Three-index conditions on a few orbitals: H₃NSiH₂⁺ with Si–N at 2.3 Å, (7e, 7o)

The model geometry is Cs, with these bond lengths in Å: Si–N 1.93; N–H1, N–H2 1.03; N–H3 1.03; Si–H4, Si–H5 1.48. Angles: H3–N–Si 112°, H1–N–Si 112°, H4–Si–N 102°. Dihedrals: H3–N–Si–H4 60°, H1–N–Si–H4 −60°, H2–N–Si–H4 180°. From there Si–N is set to 2.3 Å, the pieces moving rigidly. H is the Coulomb Hamiltonian of 7 electrons in the 7 natural orbitals of a ²A′ CASSCF/cc-pVDZ solution, with 9 inner orbitals (7 a′, 2 a″) kept full. This finite model is defined by its integrals in double precision, and its lower bounds say nothing about the continuum.

Orbitals (Cs labels; main atomic weights):
1 (a′): σ(N–H1, N–H2); N 2p 37%, H1/H2 1s 33%
2 (a″): σ(N–H1, N–H2); N 2p 64%, H1/H2 1s 35%
3 (a′): σ(Si–N); N 2p 69%, Si 3p 16%
4 (a′): on Si; Si 3p 70%, Si 3s 22%
5 (a′): σ*(Si–N); Si 3p 45%, N 2p 14%, non-valence 33%
6 (a″): σ*(N–H1, N–H2); H1/H2 1s 58%, N 2p 31%, non-valence 10%
7 (a′): σ*(N–H1, N–H2); H1/H2 1s 56%, N 2p 18%, non-valence 10%

The determinant Φ with occupations |2221000⟩ and unpaired spins up lies at −346.0192 hartree. E is H's lowest doublet eigenvalue, in millihartree (mEh) from there, and −E will be called the correlation energy. On which orbitals must T1 and T2′ be imposed to mend the DQG lower bound?

Energy bounds are rounded outwards (lower ones down, upper ones up). The gaps and percentages that follow come from the printed numbers.

⟨H⟩ is linear in the one- and two-electron density matrices (the moments), so its minimum under conditions that every state obeys is a lower bound, here certified in interval arithmetic. The minimizing moments are called the optimum. With annihilators a, occupations n = a†a and their total N, ⟨B†B⟩ ≥ 0 for any linear combination B of monomials aa (D), a†a† (Q) or a†a (G). For aaa (T1) or a†aa (T2), the three-electron terms cancel in ⟨B†B + BB†⟩ ≥ 0. T2′ is ⟨B†B + CC†⟩ ≥ 0, where C is of type a†aa and B adds single annihilators to it. With S_z = S = 1/2, the sum rules are ⟨X(N↑ − 4)⟩ = ⟨X(N↓ − 3)⟩ = ⟨XS₊⟩ = 0 for X = 1 or a†a.

Full CI (404 ²A′ functions) gives a state Ψ with the leading weights |2221000⟩ 0.965, |2201200⟩ 0.0080, |1121011⟩ 0.0065, |2111110⟩ 0.0045, |2021020⟩ 0.0043, |0221002⟩ 0.0035 and occupations 1.981, 1.977, 1.972, 1.001, 0.027, 0.022, 0.020. Ψ proves E ≤ −77.0843 and is numerically exact, so a lower bound's gap to that is its own slack. DQG gives E ≥ −81.28 in 0.8 s, a gap of 4.1957 mEh, or 5.4% of the correlation energy.

Restricted to k orbitals, T1 and T2′ are matrices with one row for each operator, or C(2k,3) + 2k C(2k,2) + 2k rows. The DQG optimum, with (uncertified) occupations 1.979, 1.975, 1.970, 1.001, 0.029, 0.025, 0.022, violates them by over 10⁻⁵ on 1 of the 21 pairs, 16 of the 35 triples and 30 of the 35 quadruples of orbitals. An eigenvalue is the least value of a condition's mean square over B with coefficients of norm 1. Each line below adds the conditions on one of the most violated sets to DQG, or on all sets of a size at once, as separate matrices.
orbitals | rows | lowest eigenvalue | E ≥ | DQG gap closed
{2,6} | 32 | −0.00006 | −81.28 | 0%
{1,6,7} | 116 | −0.0015 | −81.17 | 2.6%
{2,6,7} | 116 | −0.0013 | −81.19 | 2.1%
{1,2,6} | 116 | −0.0011 | −81.23 | 1.2%
{1,2,6,7} | 288 | −0.0031 | −80.45 | 20%
{1,3,5,7} | 288 | −0.0028 | −80.64 | 15%
{2,3,5,6} | 288 | −0.0021 | −81.09 | 4.5%
{2,3,6,7} | 288 | −0.0017 | −81.15 | 3.1%
all pairs | 672 | – | −81.28 | 0%
all triples | 4060 | – | −81.08 | 4.8%

Now grow the best of those quadruples, 1, 2 [σ(N–H1, N–H2)] and 6, 7 [σ*(N–H1, N–H2)], by adding each time the orbital that exposes the lowest eigenvalue. The DQG optimum violates T1 on the set. Take B₁ = a₇↓a₇↑a₂↓ and B₂ = a₆↓a₆↑a₂↓ (braces are anticommutators).
rounded mean of | Ψ | DQG
{B₁†, B₁} = n₂↓n₇↑n₇↓ + (1−n₂↓)(1−n₇↑)(1−n₇↓) = 1 − n₂↓ − n₇↑ − n₇↓ + n₂↓n₇↑ + n₂↓n₇↓ + n₇↑n₇↓ | 0.0108 | 0.0112
{B₂†, B₂} = n₂↓n₆↑n₆↓ + (1−n₂↓)(1−n₆↑)(1−n₆↓) | 0.0015 | 0.0000
{B₁†, B₂} = [n₂↓ + (1−n₂↓)]a†₇↑a†₇↓a₆↓a₆↑ = a†₇↑a†₇↓a₆↓a₆↑ | 0.0033 | 0.0039
In the last column B₂ has a mean square of about zero, which by Cauchy–Schwarz leaves no room for such a cross term. For B = B₁ − 2B₂, ⟨B†B + BB†⟩ = 0.0112 + 4×0.0000 − 4×0.0039 = −0.0044, against 0.0036 in Ψ.
The DQG optimum violates T2′ on the set. Take B₁ = a†₇↓a₆↑a₁↑ and B₂ = a†₆↓a₇↑a₁↑.
rounded mean of | Ψ | DQG
{B₁†, B₁} = n₁↑n₆↑(1−n₇↓) + (1−n₁↑)(1−n₆↑)n₇↓ = n₇↓ + n₁↑n₆↑ − n₁↑n₇↓ − n₆↑n₇↓ | 0.0109 | 0.0118
{B₂†, B₂} = n₁↑(1−n₆↓)n₇↑ + (1−n₁↑)n₆↓(1−n₇↑) | 0.0017 | −0.0004
{B₁†, B₂} = −[n₁↑ + (1−n₁↑)]a†₆↑a†₆↓a₇↓a₇↑ = −a†₆↑a†₆↓a₇↓a₇↑ | −0.0033 | −0.0039
The last column's −0.0004 for B₂ is already impossible, and the cross term makes it worse. For B = B₁ + 2B₂, ⟨B†B + BB†⟩ = 0.0118 − 4×0.0004 − 4×0.0039 = −0.0054, against 0.0045 in Ψ. With 288 rows on {1,2,6,7} (1.1 s), E ≥ −80.45: 20% of the DQG gap is closed.

Adding orbital 3, 4 or 5 would expose an eigenvalue of −0.0011, −0.00040 or −0.0017, so 5 [σ*(Si–N)] is next. The previous optimum violates T1 on the enlarged set. Take B₁ = a₇↑a₅↑a₂↑, B₂ = a₆↑a₅↑a₁↑ and B₃ = a₇↑a₆↑a₁↑.
rounded mean of | Ψ | optimum
{B₁†, B₁} = n₂↑n₅↑n₇↑ + (1−n₂↑)(1−n₅↑)(1−n₇↑) = 1 − n₂↑ − n₅↑ − n₇↑ + n₂↑n₅↑ + n₂↑n₇↑ + n₅↑n₇↑ | 0.00869 | 0.00963
{B₂†, B₂} = n₁↑n₅↑n₆↑ + (1−n₁↑)(1−n₅↑)(1−n₆↑) | 0.00776 | 0.00780
{B₃†, B₃} = n₁↑n₆↑n₇↑ + (1−n₁↑)(1−n₆↑)(1−n₇↑) | 0.00035 | 0.00017
{B₁†, B₂} = [n₅↑ + (1−n₅↑)]a†₂↑a†₇↑a₆↑a₁↑ = a†₂↑a†₇↑a₆↑a₁↑ | −0.00790 | −0.00833
{B₁†, B₃} = [n₇↑ + (1−n₇↑)]a†₂↑a†₅↑a₆↑a₁↑ = a†₂↑a†₅↑a₆↑a₁↑ | −0.00082 | −0.00116
{B₂†, B₃} = −[n₁↑n₆↑ − (1−n₁↑)(1−n₆↑)]a†₅↑a₇↑ = (1 − n₁↑ − n₆↑)a†₅↑a₇↑ | 0.00071 | −0.00013
For B = B₁ + B₂ + B₃, the last column gives ⟨B†B + BB†⟩ = 0.00963 + 0.00780 + 0.00017 − 2×0.00833 − 2×0.00116 − 2×0.00013 = −0.00164, against 0.00078 in Ψ.
The previous optimum violates T2′ on the enlarged set. Take B₁ = a†₆↑a₆↓a₁↓, B₂ = a†₅↑a₇↓a₁↓, B₃ = a†₇↑a₇↓a₁↓ and B₄ = a†₅↑a₆↓a₂↓, with {B₃†, B₄} = 0.
rounded mean of | Ψ | optimum
{B₁†, B₁} = n₁↓(1−n₆↑)n₆↓ + (1−n₁↓)n₆↑(1−n₆↓) = n₆↑ − n₁↓n₆↑ + n₁↓n₆↓ − n₆↑n₆↓ | 0.00695 | 0.00677
{B₂†, B₂} = n₁↓(1−n₅↑)n₇↓ + (1−n₁↓)n₅↑(1−n₇↓) | 0.00233 | 0.00210
{B₃†, B₃} = n₁↓(1−n₇↑)n₇↓ + (1−n₁↓)n₇↑(1−n₇↓) | 0.00219 | 0.00187
{B₄†, B₄} = n₂↓(1−n₅↑)n₆↓ + (1−n₂↓)n₅↑(1−n₆↓) | 0.00144 | 0.00122
{B₁†, B₂} = −[n₁↓ + (1−n₁↓)]a†₅↑a†₆↓a₇↓a₆↑ = −a†₅↑a†₆↓a₇↓a₆↑ | 0.00008 | 0.00012
{B₁†, B₃} = [n₁↓ + (1−n₁↓)]a†₆↓a†₇↑a₇↓a₆↑ = a†₆↓a†₇↑a₇↓a₆↑ | −0.00284 | −0.00311
{B₁†, B₄} = −[n₆↓ + (1−n₆↓)]a†₁↓a†₅↑a₆↑a₂↓ = −a†₁↓a†₅↑a₆↑a₂↓ | 0.00016 | 0.00049
{B₂†, B₃} = −[n₁↓n₇↓ − (1−n₁↓)(1−n₇↓)]a†₇↑a₅↑ = (1 − n₁↓ − n₇↓)a†₇↑a₅↑ | 0.00034 | 0.00092
{B₂†, B₄} = [(1−n₅↑) + n₅↑]a†₁↓a†₇↓a₆↓a₂↓ = a†₁↓a†₇↓a₆↓a₂↓ | −0.00146 | −0.00148
For B = B₁ − 2B₂ + 2B₃ − 2B₄, the last column gives ⟨B†B + BB†⟩ = 0.00677 + 4×0.00210 + 4×0.00187 + 4×0.00122 − 4×0.00012 − 4×0.00311 − 4×0.00049 − 8×0.00092 − 8×0.00148 = −0.00655, against 0.00407 in Ψ. With 580 rows on {1,2,5,6,7} (1.2 s), E ≥ −79.78: 36% of the DQG gap is closed.

Adding orbital 3 or 4 would expose an eigenvalue of −0.0034 or −0.00051, so 3 [σ(Si–N)] is next. The previous optimum violates T1 on the enlarged set. Take B₁ = a₆↓a₃↑a₂↑, B₂ = a₇↓a₃↑a₁↑ and B₃ = a₅↑a₃↓a₃↑.
rounded mean of | Ψ | optimum
{B₁†, B₁} = n₂↑n₃↑n₆↓ + (1−n₂↑)(1−n₃↑)(1−n₆↓) = 1 − n₂↑ − n₃↑ − n₆↓ + n₂↑n₃↑ + n₂↑n₆↓ + n₃↑n₆↓ | 0.0044 | 0.0049
{B₂†, B₂} = n₁↑n₃↑n₇↓ + (1−n₁↑)(1−n₃↑)(1−n₇↓) | 0.0045 | 0.0043
{B₃†, B₃} = n₃↑n₃↓n₅↑ + (1−n₃↑)(1−n₃↓)(1−n₅↑) | 0.0006 | 0.0003
{B₁†, B₂} = [n₃↑ + (1−n₃↑)]a†₂↑a†₆↓a₇↓a₁↑ = a†₂↑a†₆↓a₇↓a₁↑ | −0.0023 | −0.0024
{B₁†, B₃} = −[n₃↑ + (1−n₃↑)]a†₂↑a†₆↓a₅↑a₃↓ = −a†₂↑a†₆↓a₅↑a₃↓ | 0.0004 | 0.0015
{B₂†, B₃} = −[n₃↑ + (1−n₃↑)]a†₁↑a†₇↓a₅↑a₃↓ = −a†₁↑a†₇↓a₅↑a₃↓ | 0.0004 | 0.0012
For B = B₁ + B₂ − 2B₃, the last column gives ⟨B†B + BB†⟩ = 0.0049 + 0.0043 + 4×0.0003 − 2×0.0024 − 4×0.0015 − 4×0.0012 = −0.0052, against 0.0035 in Ψ.
The previous optimum violates T2′ on the enlarged set. Take B₁ = a†₅↓a₆↑a₅↑ and B₂ = a†₂↓a₅↑a₃↑.
rounded mean of | Ψ | optimum
{B₁†, B₁} = n₅↑(1−n₅↓)n₆↑ + (1−n₅↑)n₅↓(1−n₆↑) = n₅↓ − n₅↑n₅↓ + n₅↑n₆↑ − n₅↓n₆↑ | 0.0031 | 0.0029
{B₂†, B₂} = (1−n₂↓)n₃↑n₅↑ + n₂↓(1−n₃↑)(1−n₅↑) | 0.0007 | 0.0002
{B₁†, B₂} = −[n₅↑ + (1−n₅↑)]a†₂↓a†₆↑a₅↓a₃↑ = −a†₂↓a†₆↑a₅↓a₃↑ | 0.0004 | 0.0014
In the last column the cross term's size exceeds the Cauchy–Schwarz limit √(0.0029×0.0002) = 0.0008. For B = B₁ − 2B₂, ⟨B†B + BB†⟩ = 0.0029 + 4×0.0002 − 4×0.0014 = −0.0019, against 0.0043 in Ψ. With 1,024 rows on {1,2,3,5,6,7} (2.8 s), E ≥ −78.081: 76% of the DQG gap is closed.

Orbital 4 [on Si] comes last. With 1,652 rows on {1,2,3,4,5,6,7} (9.9 s), E ≥ −77.2626: 96% of the DQG gap is closed, and 0.1783 mEh (0.23% of the correlation energy) is left.

So 6 of the 7 orbitals, with 62% of the rows, bring 80% of what all 7 gain.